A particle in a floor plan of 15 rectangles

· · A B ·
C D E F ·
G H I J ·
K L M N O

The columns are 3, 2, 2, 2 and 4 wide, and the rows, from the top, 1, 1, 1 and 2 high. Bound the lowest eigenvalue λ of the continuum −∇² in the lettered region, with ψ = 0 on its walls. Where is the coarse lower bound's slack?

Bounds are rounded outwards (lower ones down, upper ones up). Gaps come from the printed bounds.

Enlarging the region lowers λ, so the enclosing 13×5 box gives λ ≥ π²(1/169 + 1/25) ≥ 0.4531. Rounding it into a disc of the same area 48 also lowers it (Faber–Krahn), so λ ≥ 2.4048²π/48 ≥ 0.3785. Along a wall-to-wall chord of length ℓ, the kinetic energy is at least π²/ℓ² per unit probability. Summed over the axis-parallel chords through a point, 1/ℓ² is 1/169 + 1/25 = 194/4225 in M and N; 1/81 + 1/25 = 106/2025 in E, F, I and J; 1/169 + 1/16 = 185/2704 in K and L; 1/81 + 1/16 = 97/1296 in C, D, G and H; 1/25 + 1/16 = 41/400 in A and B; 1/169 + 1/4 = 173/676 in O. So λ ≥ 194π²/4225 ≥ 0.4531.

The inscribed 9×4 rectangle CDEFGHIJKLMN gives λ ≤ 97π²/1296 ≤ 0.7387. A better trial state mixes the normalized ground states of two rectangles, each extended by zero: u₁ on CDEFGHIJKLMN (9×4, level 0.7387) and u₂ on ABEFIJMN (4×5, level 1.012). Where they overlap, (∫uᵢuⱼ, ∫∇uᵢ·∇uⱼ) is (0.484, 0.251) for u₁u₂. These are rounded to the safe side, and ψ = 10u₁ + 3u₂ has ∫ψ² ≥ 138.04 and ∫|∇ψ|² ≤ 98.038, so λ ≤ 0.7103.

Hersch's method gives each shared edge its own number p, and adds p∫ψ² over that edge to the energy on one side and −p∫ψ² on the other, which changes nothing in total. Each rectangle then separates into intervals with these Robin coefficients at their ends (∞ at walls), and λ is at least the lowest rectangle's level. The table gives each interval's two coefficients and its ground state, with rounded constants and coordinates measured within the rectangle, and adds up the exact levels, each rounded down.

rectangle | x ends: ground state | y ends: ground state | level ≥
A | (∞, 0.4): sin(0.979x) | (−1.1, ∞): sinh(0.553(1−y)) | 0.959 − 0.307 = 0.652
B | (−0.4, ∞): sin(0.380(2−x)) | (−0.83, ∞): sin(0.702(1−y)) | 0.144 + 0.492 = 0.636
C | (∞, −0.24): sin(0.297x) | (−0.81, ∞): sin(0.741(1−y)) | 0.088 + 0.548 = 0.636
D | (0.24, −0.49): cosh(0.536x + 0.48) | (−0.67, ∞): sin(0.963(1−y)) | −0.288 + 0.927 = 0.639
E | (0.49, 0.27): cos(0.574x − 0.71) | (−0.34, 1.1): sin(0.554(1−y) + 0.47) | 0.328 + 0.306 = 0.634
F | (−0.27, ∞): sin(0.561(2−x)) | (−0.24, 0.83): cos(0.570y + 0.40) | 0.314 + 0.325 = 0.639
G | (∞, −0.32): sin(0.115x) | (0, 0.81): cos(0.795y) | 0.013 + 0.631 = 0.644
H | (0.32, −0.15): sin(0.182x + 0.52) | (0.05, 0.67): cos(0.776y − 0.064) | 0.033 + 0.602 = 0.635
I | (0.15, 0.25): cos(0.431x − 0.34) | (0.14, 0.34): cos(0.673y − 0.21) | 0.185 + 0.452 = 0.637
J | (−0.25, ∞): sin(0.583(2−x)) | (0.07, 0.24): cos(0.544y − 0.13) | 0.339 + 0.295 = 0.634
K | (∞, −0.31): sin(0.152x) | (∞, 0): sin(πy/4) | 0.023 + 0.616 = 0.639
L | (0.31, −0.09): cos(0.267x − 0.86) | (∞, −0.05): sin(0.752y) | 0.071 + 0.565 = 0.636
M | (0.09, 0.28): cos(0.409x − 0.22) | (∞, −0.14): sin(0.685y) | 0.167 + 0.468 = 0.635
N | (−0.28, 1.35): sin(0.301(2−x) + 0.22) | (∞, −0.07): sin(0.738y) | 0.090 + 0.544 = 0.634
O | (−1.35, ∞): sinh(1.35(4−x)) | (∞, ∞): sin(πy/2) | −1.823 + 2.467 = 0.644

Hence λ ≥ 0.634, set by E, J and N. Subdividing tightens this. Each row below uses the optimal p on its grid for the lower bound, and Rayleigh–Ritz with piecewise biquadratic functions for the upper one. Graded parts grow as 1:3:5:… from both ends.

parts per side | numbers p | functions | lower | upper | gap/upper | time
1 | 21 | 43 | 0.637 | 0.662 | 3.8% | 8 ms
2 equal | 102 | 205 | 0.645 | 0.657 | 1.8% | 20 ms
4 equal | 444 | 889 | 0.6501 | 0.6556 | 0.84% | 50 ms
8 equal | 1848 | 3697 | 0.6527 | 0.6552 | 0.38% | 0.2 s
8 graded | 1848 | 3697 | 0.6537 | 0.6550 | 0.20% | 0.2 s
16 graded | 7536 | 15073 | 0.65452 | 0.65487 | 0.053% | 0.9 s

The certificate's 0.634 closes 90% of the gap between the chords' 0.4531 and the upper bound 0.65487.

With undivided rectangles, the best p makes all 15 levels equal, and their Lagrange multipliers act as probabilities. On the best trial state the 15 inequalities have a total slack of 0.65487 − 0.637 ≈ 0.018. The shares, uncertified, are:

rectangle | multiplier | trial probability | slack
I | 18.5% | 18.3% | 4.5%
M | 16.7% | 17.3% | 0.6%
L | 13.3% | 13.9% | 0.3%
H | 12.0% | 12.2% | 1.4%
E | 9.8% | 8.9% | 50.5%
J | 6.1% | 5.9% | 1.9%
N | 6.0% | 5.7% | 18.5%
K | 4.3% | 4.7% | 0.1%
G | 3.5% | 3.9% | 0.2%
F | 3.7% | 3.5% | 0.4%
D | 3.0% | 3.0% | 8.2%
A | 1.4% | 1.1% | 10.2%
C | 0.8% | 0.9% | 0.1%
B | 0.7% | 0.6% | 0.7%
O | 0.2% | 0.1% | 2.4%